Finite-size gap criteria for a 4-state chain with a matrix-product ground state

On an infinite chain with the states |0⟩, |1⟩, |2⟩, |3⟩, Ω has amplitudes ⋯A(s₁)A(s₂)⋯, where
A(0) = [[2,2], [1,0]]
A(1) = [[1,0], [1,1]]
A(2) = [[1,1], [2,0]]
A(3) = [[0,1], [2,0]]
In H = Σhᵢ, each h projects 2 adjacent sites on the kernel of their density matrix in Ω. Bound the bulk gap Δ.

All bounds are rounded outwards (lower ones down, upper ones up). The percentage width comes from the printed bounds.

The entries of A(s₁)A(s₂) give the 2-site states that occur in Ω:
(1,1): 6|00⟩ + 4|01⟩ + 6|02⟩ + 4|03⟩ + 2|10⟩ + |11⟩ + |12⟩ + 3|20⟩ + 2|21⟩ + 3|22⟩ + 2|23⟩ + |30⟩ + |31⟩ + 2|32⟩ + 2|33⟩
(1,2): 4|00⟩ + 2|01⟩ + 2|02⟩ + 2|03⟩ + 2|10⟩ + |12⟩ + |13⟩ + 2|20⟩ + |21⟩ + |22⟩ + |23⟩ + |31⟩
(2,1): 2|00⟩ + |01⟩ + |02⟩ + 3|10⟩ + 2|11⟩ + 3|12⟩ + 2|13⟩ + 4|20⟩ + 2|21⟩ + 2|22⟩ + 4|30⟩ + 2|31⟩ + 2|32⟩
(2,2): 2|00⟩ + |02⟩ + |03⟩ + 2|10⟩ + |11⟩ + |12⟩ + |13⟩ + 4|20⟩ + 2|22⟩ + 2|23⟩ + 4|30⟩ + 2|32⟩ + 2|33⟩
They span 4 of 16 dimensions. Products of length 1 span all 2×2 matrices and 2 sites have exactly 4 zero-energy states. So on any longer stretch those differ only by their end indices, and Ω is the infinite chain's only one. The range of h is the orthogonal complement, spanned by these vectors:
|22⟩ − |31⟩ − |33⟩
|11⟩ + |13⟩ − |20⟩ + |23⟩
|00⟩ − |03⟩ − |10⟩ + |12⟩ − |31⟩
|01⟩ − |03⟩ − |10⟩ − |11⟩ + |20⟩
|02⟩ − |03⟩ + |10⟩ − |22⟩ − |31⟩
|02⟩ − |03⟩ − |11⟩ + |12⟩ − |21⟩
|03⟩ − |13⟩ − |22⟩ + |30⟩ − |33⟩
|10⟩ − |12⟩ + |13⟩ − |20⟩ + |32⟩
|11⟩ + |13⟩ − |21⟩ − |30⟩ + |32⟩
|00⟩ − |03⟩ − |10⟩ + |11⟩ − |12⟩ + |13⟩
|02⟩ − |10⟩ + |13⟩ − |22⟩ + |30⟩ − |32⟩
|03⟩ − |13⟩ − |21⟩ − |23⟩ + |30⟩ + |31⟩ − |32⟩

H² is H plus anticommutators, and only those of overlapping terms can be negative. Projectors obey {h₁,h₂} ≥ −c(h₁ + h₂), where c² is the largest eigenvalue x < 1 of h₁h₂. Its distinct blocks with such an x above 0:
On the 64 states connected to |000⟩ h₁ and h₂ have ranks 48 and 48; x = 0.641
So c ≤ 0.801: H² ≥ (1 − 2c)H has coefficient −0.602 and fails.

Finite-size criteria. Let εₘ be the least nonzero level of m consecutive terms. Here ε₄ ≥ 0.0735, so for weights wⱼ the translates of (Σwⱼhⱼ)² sum to at least ε₄(Σwⱼ)²H/4, by Cauchy–Schwarz. That sum counts the products of terms n apart with weight qₙ = Σwⱼwⱼ₊ₙ. Compared with q₁H², it lacks only products of commuting terms, which are ≥ 0, and h² = h bounds its excess.
Knabe's flat weights: w = (1, 1, 1, 1), q = (4, 3, 2, 1), so 3H² + H ≥ (4²/4)·0.0735H, which is empty unless ε₄ > 1/4.
Gosset and Mozgunov's j(m + 1 − j): w = (2, 3, 3, 2), q = (26, 21, 12, 4), so 21H² + 5H ≥ (10²/4)·0.0735H, which is empty unless ε₄ > 1/5.

The transfer map E(X) = ΣA(s)XA(s)ᵀ is [[6,5,5,6], [5,1,6,0], [5,6,1,0], [10,1,1,1]] on X₁₁,X₁₂,X₂₁,X₂₂. From (x + 5)(x − 16)(x² + 2x − 23) = 0 its top eigenvalue is λ = 16, with left eigenvector L = [[5,3], [3,2]] and right R = [[27,15], [15,20]]. The next in modulus is −5.90, so the correlation length is 1.00.

One site has density matrix [[2098,1047,1508,1007], [1047,541,771,510], [1508,771,1105,733], [1007,510,733,496]]/4240. A single mode Σₓe^(ikx)(Oₓ − ⟨O⟩)Ω is orthogonal to Ω, so Δ is at most its energy f/S, where f and S are the Fourier sums over all x of ⟨O₀†HOₓ⟩ and of the connected Cₓ = ⟨O₀†Oₓ⟩. Cₓ and S come from unrounded values. The 9 best distinct bounds from the |s⟩⟨t|, with k the best multiple of π/2 or π/3 for each O:
O | ⟨O⟩ | C₀, C₁, C₂ | f | k | S | Δ ≤
|0⟩⟨0| | 0.495 | 0.250, −0.0181, 0.00672 | 0.1971 + 0.08772 cos k | π | 0.3075 | 0.356
|0⟩⟨1| | 0.247 | 0.0666, 0.00825, −0.00201 | 0.0587 + 0.0382 cos k | π | 0.0440 | 0.466
|0⟩⟨2| | 0.356 | 0.134, 0.00983, −0.00256 | 0.1158 + 0.06914 cos k | π | 0.1067 | 0.438
|0⟩⟨3| | 19/80 | 0.0606, 0.000654, −0.000153 | 0.0518 + 0.0261 cos k | π | 0.0586 | 0.439
|1⟩⟨0| | 0.247 | 0.434, 0.00825, −0.00201 | 0.5193 − 0.07159 cos k | 0 | 0.4475 | 1.01
|1⟩⟨2| | 0.182 | 0.228, −0.00356, 0.00127 | 0.278 − 0.0466 cos k | 0 | 0.222 | 1.05
|1⟩⟨3| | 51/424 | 0.103, −0.00123, 0.000445 | 0.125 − 0.0216 cos k | 0 | 0.101 | 1.03
|3⟩⟨1| | 51/424 | 0.113, −0.00123, 0.000445 | 0.13336 + 0.016824 cos k | π | 0.11694 | 0.997
|3⟩⟨2| | 0.173 | 0.231, −0.00241, 0.000778 | 0.274 + 0.0344 cos k | π | 0.238 | 1.01
Optimizing a plane wave of one tensor B that replaces the A's on 1, 2, 3, 4 sites (12, 48, 192, 768 parameters, 3 s) gives Δ ≤ 0.128, 0.120, 0.119, 0.119 at k = π.

The lower bounds from each length follow, but no length makes a finite-size criterion positive. A semidefinite program also finds a γ for which H² − γH splits into positive m-term pieces and positive distant products, so Δ ≥ γ.
m | largest matrix | εₘ ≥ | unknowns in the program | γ | seconds
2 | 64 | 0.1994 | 78 | fails (≈ −0.17) | 0.05
3 | 256 | 0.0942 | 1830 | 0.0114 | 5
4 | 1024 | 0.0735 | – | not run | 1

So 0.0114 ≤ Δ ≤ 0.119, a width of 90% of the upper bound.

Multiplying A(1) by t and rebuilding h gives these brackets, from γ on 3 terms and B on 3 sites:
t | correlation length | Δ
1/3 | 1.27 | 0 to 0.0489
1/2 | 1.22 | 0 to 0.0690
1 | 1.00 | 0.0114 to 0.119
2 | 0.643 | 0.0871 to 0.238
3 | 0.490 | 0.0998 to 0.115